Zero-range trimers of three nucleons of total spin and isospin 1/2

Three nucleons of total spin and isospin 1/2 are at rest in the continuum, with orbital angular momentum L = 0. Units are MeV and fm, with ħ²/2m = 20.74. The spin-singlet and spin-triplet pairs have zero-range s-wave forces, which act only while the third particle's wave number q is below Λ = 2.5. The scattering length is a₁ = −5, −10, −23.7, ∞, 20 or 6 for the first, with a₂ = 20. Enclose the trimers' energies E = −B.

Bounds and ranges are rounded outwards (lower ends down, upper ends up), with λ and each entry of Schur's maximum rounded up. Percentage excesses come from the printed bounds.

Counting levels. Below the dimer threshold, the number of levels under −B equals the number of eigenvalues above 1 of the Skorniakov–Ter-Martirosian kernel K(q, q′) on 0 < q < Λ (Birman–Schwinger). With k = ħ²/2m, a pair ij and its spectator l have kinetic energy κp² + νq², where κ = kᵢ + kⱼ and ν = kₗ + kᵢkⱼ/κ, and d(q) is the pair's inverse scattering amplitude. Passing a particle k from a pair κ to a pair κ′ contributes w/(π sin φ) times the Legendre function Q₀(z) = artanh(1/z), where sin φ = k/√(κκ′) and w counts the spin-weighted exchanges:
spin-singlet has κ = 41.48 and ν = 31.11, so d₁(q) = √(0.75q² + 0.02411B) − 1/a₁;
spin-triplet has κ = 41.48 and ν = 31.11, so d₂(q) = √(0.75q² + 0.02411B) − 1/a₂;
w = 1/2 and sin φ ≈ 0.5000 give K₁₁ ≈ 0.3183 Q₀[(41.48q² + 41.48q′² + B)/(41.48qq′)]/√(d₁(q) d₁(q′));
w = 3/2 and sin φ ≈ 0.5000 give K₁₂ ≈ 0.9549 Q₀[(41.48q² + 41.48q′² + B)/(41.48qq′)]/√(d₁(q) d₂(q′));
w = 1/2 and sin φ ≈ 0.5000 give K₂₂ ≈ 0.3183 Q₀[(41.48q² + 41.48q′² + B)/(41.48qq′)]/√(d₂(q) d₂(q′)).
K is symmetric. These decimals are rounded, and everything is calculated from the unrounded κ, ν and sin φ.

Scale invariance. At B = 1/a = 0 and without the cut-off, each block multiplies q^(is − 1/2) by 2w sinh(φs)/[s sin 2φ cosh(πs/2)]. At s = 0 these form the matrix [0.6046, 1.8138; 1.8138, 0.6046], whose top eigenvalue is at most λ = 2.419. It falls to 1 at s₀ ∈ [1.00623, 1.00624], so when every a is infinite there is an Efimov tower, with energy ratios tending to exp(2π/s₀) ≈ 515. Since Q₀ is positive and falls as B grows, Schur's test rules out levels below −B if d(q) ≥ λq√(ν/κ) for all q < Λ. Take a₁ = −23.7, where the threshold is at B ≈ 0.1037. The worst q is Λ, so B ≤ max of κ(λΛ√(ν/κ) + 1/a)² − νΛ², that is of 926 and 966.

Sharper tests. A trace of K² or K⁴ below 1 also excludes levels. For two-sided bounds, K is interpolated at n Gauss points on each of about 5 panels (more at shallower depths). Analyticity bounds the error in the Hilbert–Schmidt norm by a δ ∝ 3⁻ⁿ, and no eigenvalue moves by more. For the lowest level:
test | B ≥ | B ≤ | its excess over the best lower bound | time
Schur's test | – | 966 | 11371% | <0.01 s
tr K² < 1 | – | 13.7 | 63% | 0.05 s
tr K⁴ < 1 | – | 8.99 | 6.8% | 0.05 s
n = 7, δ ≈ 0.077 | 3.5 | 13 | 54% | 0.1 s
n = 10, δ ≈ 0.0029 | 8.28 | 8.56 | 1.6% | 0.09 s
n = 14, δ ≈ 3.5×10⁻⁵ | 8.4196 | 8.4230 | 0.020% | 0.09 s
n = 19, δ ≈ 1.5×10⁻⁷ | 8.421310 | 8.421343 | 0.00039% | 0.1 s
At that level K's largest eigenvalues in size are about 1.000, −0.500, 0.198, −0.099 and 0.039; all but the 1 are slack in the traces. The leading eigenvector is 49% spin-singlet and 51% spin-triplet. As the depth below threshold shrinks, the three highest eigenvalues rise (uncertified; the trace runs over all, unrounded):
depth | first | second | third | tr K²
800 | 0.0539 | 0.00027 | 1.7×10⁻⁶ | 0.003628
80 | 0.4208 | 0.0272 | 0.00194 | 0.2223
8 | 1.009 | 0.2025 | 0.0399 | 1.326
0.8 | 1.451 | 0.4937 | 0.1540 | 2.963
0.08 | 1.734 | 0.7716 | 0.2987 | 4.590
0.0008 | 1.994 | 1.032 | 0.4341 | 6.342
8×10⁻⁶ | 2.043 | 1.072 | 0.4530 | 6.655

The spectrum, with n = 19 (14 for the last column) and up to five levels. Depths are measured from the threshold.
a₁ | threshold B | depths of the levels | any other is shallower than
−5 | 0.1037 | [5.932, 5.933] | 1×10⁻⁵
−10 | 0.1037 | [7.369, 7.370]; [2.542×10⁻⁵, 2.545×10⁻⁵] | 1×10⁻⁵
−23.7 | 0.1037 | [8.317, 8.318]; [0.002547, 0.002548] | 1×10⁻⁵
∞ | 0.1037 | [9.069, 9.070]; [0.01333, 0.01334] | 1×10⁻⁵
20 | 0.1037 | [10.02, 10.03]; [0.07394, 0.07395] | 1×10⁻⁵
6 | 1.152 | [11.53, 11.54] | 0.0001